Exact dimer ground states of a spin-1 chain with one dimer and a lone spin per cell

Each cell n ∈ ℤ has spins aₙ, bₙ and cₙ of length 1 (ħ = 1), in that order. With Tₙ = aₙ + bₙ,

H = D + λV, D = Σₙ 0.5 Tₙ², V = Σₙ [bₙ·Tₙ₊₁ + cₙ·Tₙ₊₁ + aₙ₊₁·Tₙ].

Singlets on these dimers have energy 0. Bracket the range −λ₋ ≤ λ ≤ λ₊ in which no state is lower.

Bounds are rounded outwards (lower ones down, upper ones up), but values after ≈ are rounded to the nearest. Percentages come from the printed bounds.

If C is a spin, or a sum of spins, outside a dimer of total spin T, and has length at most ℓ, then −r T²/2 ≤ C·T ≤ ℓ T²/2, with r = 1 for ℓ = ½ and ℓ + 1 otherwise, the triplet being the worst case. H ≥ 0 as long as each dimer's term in D pays for its terms in λV.

For λ > 0, the terms of V, grouped by dimer, obey (bₙ₋₁ + cₙ₋₁ + aₙ₊₁)·Tₙ ≥ −4 Tₙ²/2, so λ₊ ≥ 1/4.

Any state with ⟨λV⟩ < 0 wins once |λ| > ⟨D⟩/|⟨V⟩|. Trial states that gained little or nothing are left out. As a product state that repeats every two cells, couple b₁ + c₁ (spin 2) with a₂ to total spin 1, pointing down, so that, for example, ⟨b₁·a₂⟩ = −3/2, ⟨bᶻ₁⟩ = −3/4 and ⟨aᶻ₂⟩ = 1/2; likewise b₂ + c₂ with a₃, pointing up. Per cell this has ⟨D⟩ = 19/8 and ⟨V⟩ = −47/8, so λ₊ ≤ 19/47 ≈ 0.4043. The best state of a finite run, with singlets and unpolarized lone spins elsewhere, gives λ₊ ≤ 0.3922 on a₁…b₂ (total spin 0), 0.3529 on c₁…b₃ (1) and 0.3265 on a₁…b₃ (1). Matrix-product states of bond dimension χ give λ₊ ≤ 0.9138/2.9864 ≤ 0.306 (χ = 4), 0.6765/2.3358 ≤ 0.2897 (χ = 8), 0.6300/2.1982 ≤ 0.2866 (χ = 16) and 0.6378/2.2338 ≤ 0.2856 (χ = 32). Sharing each term among its copies in a cluster, equally or optimally, gives these lower bounds on λ₊:

best cluster tried of each length | equal shares | optimized | short of 0.2856 by | time
a₁…b₂ | 0.196 | 0.227 | 21% | 0.03 s
b₁…a₃ | 0.2499 | 0.2499 | 13% | 0.04 s
b₁…b₃ | 0.234 | 0.256 | 10% | 0.2 s
a₁…b₃ | 0.217 | 0.261 | 8.6% | 3 s

So 0.261 ≤ λ₊ ≤ 0.2856. The lower bound comes from the row a₁…b₃, and the upper from the state with χ = 32, by separate certificates that are not printed.

For λ < 0, the terms of −V, grouped by dimer, obey −(bₙ₋₁ + cₙ₋₁ + aₙ₊₁)·Tₙ ≥ −3 Tₙ²/2, so λ₋ ≥ 1/3. H is also the sum of the translates of

(1/6) T₁² + (1/3) T₂² + λ[b₁·T₂ + c₁·T₂ + a₂·T₁],

which on a₁…b₂ first turns negative at |λ| = 0.3494 for total spin 2, 0.3949 for 3, 0.4536 for 4 and 0.5000 for 5 (and no sooner for any other), so λ₋ ≥ 0.349.

As a product state that repeats every cell, point a₁, b₁, c₁ up. Per cell this has ⟨D⟩ = 3 and ⟨V⟩ = 6, so λ₋ ≤ 1/2. Finite runs give λ₋ ≤ 0.4726 on a₁…b₃ (total spin 3). Matrix-product states give λ₋ ≤ 1.0465/2.5831 ≤ 0.4052 (χ = 8), 0.6399/1.6562 ≤ 0.3864 (χ = 16) and 0.6239/1.6213 ≤ 0.3849 (χ = 32). Clusters give these lower bounds on λ₋:

best cluster tried of each length | equal shares | optimized | short of 0.3849 by | time
a₁…b₂ | 0.319 | 0.349 | 9.3% | 0.03 s
c₁…b₃ | 0.354 | 0.354 | 8.0% | 0.08 s
b₁…b₃ | 0.320 | 0.355 | 7.8% | 0.3 s
a₁…b₃ | 0.315 | 0.362 | 5.9% | 4 s

So 0.362 ≤ λ₋ ≤ 0.3849. The lower bound comes from the row a₁…b₃, and the upper from the state with χ = 32, by separate certificates that are not printed.